Is there a gap in a qubit chain with the move 011 ↔ 100?

Each site of an infinite chain has the states |0⟩, |1⟩, and H = Σhᵢ, where hᵢ acts on 3 consecutive sites as P₁ + 2P₂, with orthogonal projectors on
P₁: |011⟩ + 3|100⟩
P₂: the span of |001⟩, |010⟩, |101⟩
Bound Δ, the infimum of the positive spectrum over all finite defects and domain walls between zero-energy states.

All bounds are rounded outwards (lower ones down, upper ones up). The percentage width comes from the printed bounds, as does the percentage after “at least”, which is rounded down.

Up to period 3, the repeating patterns on which no term acts are 0 and 1.

Upper bounds. H maps a finite defect in such patterns only to other shapes and positions of it, and any positive level among these is at least Δ. A search of hundreds of defects for low levels gave this example:
- …111 000… reaches more than 1000 shapes. Keeping 3, 10, 40, 200, 1000 of them, always adding the narrowest neighbour (widths up to 5, 19, 79, 399, 1999), and minimizing ⟨H²⟩/⟨H⟩, which ignores zero modes, gives Δ ≤ 0.857705, 0.857700, 0.857700, 0.857700, 0.857700.

On 4 sites, h₁+h₂ splits the strings on which it acts into connected classes:
0001 (and 1 more with this spectrum): 2
0010 (and 2 more with this spectrum): 4
0011 0100: [[21,3], [3,29]]/10, eigenvalues 2, 3
0110 1000: [[1,3], [3,9]]/10, eigenvalues 0, 1
0111 1001: [[1,3], [3,29]]/10, characteristic polynomial 5x² − 15x + 1, eigenvalues (15 − √205)/10, (15 + √205)/10
1011 1100: [[21,3], [3,9]]/10, characteristic polynomial 5x² − 15x + 9, eigenvalues (15 − 3√5)/10, (15 + 3√5)/10

On 5 sites, h₁+h₂+h₃ has these classes:
00001 (and 1 more with this spectrum): 2
00010 (and 1 more with this spectrum): 4
00011 00100 (and 1 more with this spectrum): [[21,3], [3,49]]/10, characteristic polynomial 5x² − 35x + 51, eigenvalues (35 − √205)/10, (35 + √205)/10
00101 (and 2 more with this spectrum): 6
00110 01000 (and 2 more with this spectrum): [[21,3], [3,29]]/10, eigenvalues 2, 3
01011 01100 10000: [[41,3,0], [3,10,3], [0,3,9]]/10, characteristic polynomial 100x³ − 600x² + 851x − 324, eigenvalues 0.635, 1.24, 4.13
01110 10010: [[1,3], [3,49]]/10, characteristic polynomial 5x² − 25x + 2, eigenvalues (25 − 3√65)/10, (25 + 3√65)/10
01111 10011 10100: [[1,3,0], [3,30,3], [0,3,49]]/10, characteristic polynomial 100x³ − 800x² + 1531x − 102, eigenvalues 0.0691, 2.98, 4.95
10110 11000 (and 1 more with this spectrum): [[21,3], [3,9]]/10, characteristic polynomial 5x² − 15x + 9, eigenvalues (15 − 3√5)/10, (15 + 3√5)/10

A short certificate, checked exactly, is M = 0.05{h₁,h₂} + 0.6{h₂,h₃} + 0.35{h₃,h₄} + {h₂,h₄} + {h₁,h₄} + ΣᵢΣ_P aᵢ(P) g(P) Pᵢ ≥ 0, where h = Σg(P) P:
projector | g | a₁, a₂, a₃, a₄ | g − Σa
P₁ | 1 | 0.01, 0.03, 0.1, 0.07 | 0.79
P₂ | 2 | 0.05, 0.77, 0.38, 0.01 | 0.79
The anticommutators have total weight 1 at each distance up to 3, as in H², and farther terms commute and have products ≥ 0. So the translates of M add up to at most H² − 0.79H, and Δ ≥ 0.79. On the tightest classes of connected states on which a term acts, M is
000001 (and 1 more with this spectrum): 1/50
001011 001100 010000: [[8547,2061,90], [2061,3966,339], [90,339,307]]/1000, eigenvalues 0.274, 3.20, 9.34
001110 010010: [[123,1029], [1029,17647]]/1000, eigenvalues 0.0628, 17.7
001111 010011 010100: [[123,459,90], [459,3954,2511], [90,2511,16123]]/1000, eigenvalues 0.0659, 3.51, 16.6
010110 011000 100000: [[2290,390,0], [390,91,3], [0,3,9]]/1000, eigenvalues 0.00843, 0.0244, 2.36
011011 011100 100011 100100: [[928,291,63,180], [291,244,180,573], [63,180,1096,1581], [180,573,1581,13832]]/1000, eigenvalues 0.109, 0.876, 1.06, 14.1
011110 100110 101000: [[1,33,0], [33,1979,750], [0,750,4290]]/1000, eigenvalues 0.000411, 1.76, 4.51
011111 100111 101001: [[1,33,0], [33,1979,960], [0,960,21570]]/1000, eigenvalues 0.000437, 1.93, 21.6
101011 101100 110000: [[8547,2061,90], [2061,3966,309], [90,309,27]]/1000, eigenvalues 0.00224, 3.20, 9.34
101110 110010: [[123,999], [999,9367]]/1000, eigenvalues 0.0163, 9.47
101111 110011 110100: [[123,429,90], [429,3274,1311], [90,1311,12023]]/1000, eigenvalues 0.0650, 3.14, 12.2
110110 111000: [[179,39], [39,9]]/100, characteristic polynomial 1000x² − 1880x + 9, eigenvalues 0.00480, 1.88
111011 111100: [[907,231], [231,63]]/1000, characteristic polynomial 50000x² − 48500x + 189, eigenvalues 0.00391, 0.966

Lower bounds. Let εₘ be the least nonzero level of m consecutive terms with open ends. Terms more than 2 apart commute, so their products are ≥ 0, and ‖h‖ ≤ 2. Squaring the block and adding its translates, as Knabe did, then gives Δ ≥ (mεₘ − 2² × 2)/(m − 2), which no length below makes positive. More flexibly, a semidefinite program makes Σᵢⱼhᵢhⱼ/(m − |i − j|) − γΣhᵢ/m + Y⊗1 − 1⊗Y ≥ 0 on the block, where Y acts on the excited states of m − 1 terms, within each class of strings that they connect. Over all translates Y cancels and only distant products are missing, so H² ≥ γH and Δ ≥ γ.
m | largest matrix | εₘ ≥ | in the class of | unknowns in Y | γ | seconds
3 | 3 | 0.0690 | 01111 | 15 | 0.352 | 0.08
4 | 4 | 0.0690 | 011110 | 43 | 0.85723 | 0.2
5 | 5 | 0.0691 | 0111111 | 103 | 0.85748 | 0.3
6 | 6 | 0.0691 | 01111110 | 245 | 0.857698 | 0.4
7 | 8 | 0.0691 | 011111111 | – | not run | 0.1
8 | 10 | 0.0691 | 0111111110 | – | not run | 0.3
9 | 13 | 0.0691 | 01111111110 | – | not run | 0.5

What mattered at m = 6. Each version of that inequality is limited by a worst block state (uncertified), whose products at distance 0, 1, … add up to about the best γ, in units of its energy. With Y = 0 it has 66, 33, 1, ≈0, ≈0, ≈0% of its energy on successive terms, whereas Y forces equal shares.
version | % of its energy in the leading parts of h | products by distance | γ
Y = 0 | P₁: 67, P₂: 33 | 1.328, −1.438, −0.090, 0.004, 0.0002, ≈0 | none
no products beyond distance 2 | P₁: 84, P₂: 16 | 1.164, −0.318, −0.145 | 0.701
full | P₁: 95, P₂: 5 | 1.046, −0.185, −0.083, 0.079, 0.0002, 0.0002 | 0.857698

So 0.857698 ≤ Δ ≤ 0.857700, a width of under 0.001% of the upper bound. The level ε₉ ≤ 0.0692, with 69, 30, 1, <1, ≈0, ≈0, ≈0, ≈0, ≈0% of its energy on successive terms (averaged over its degenerate states), lies at least 91% below Δ: the ends put it inside the bulk gap.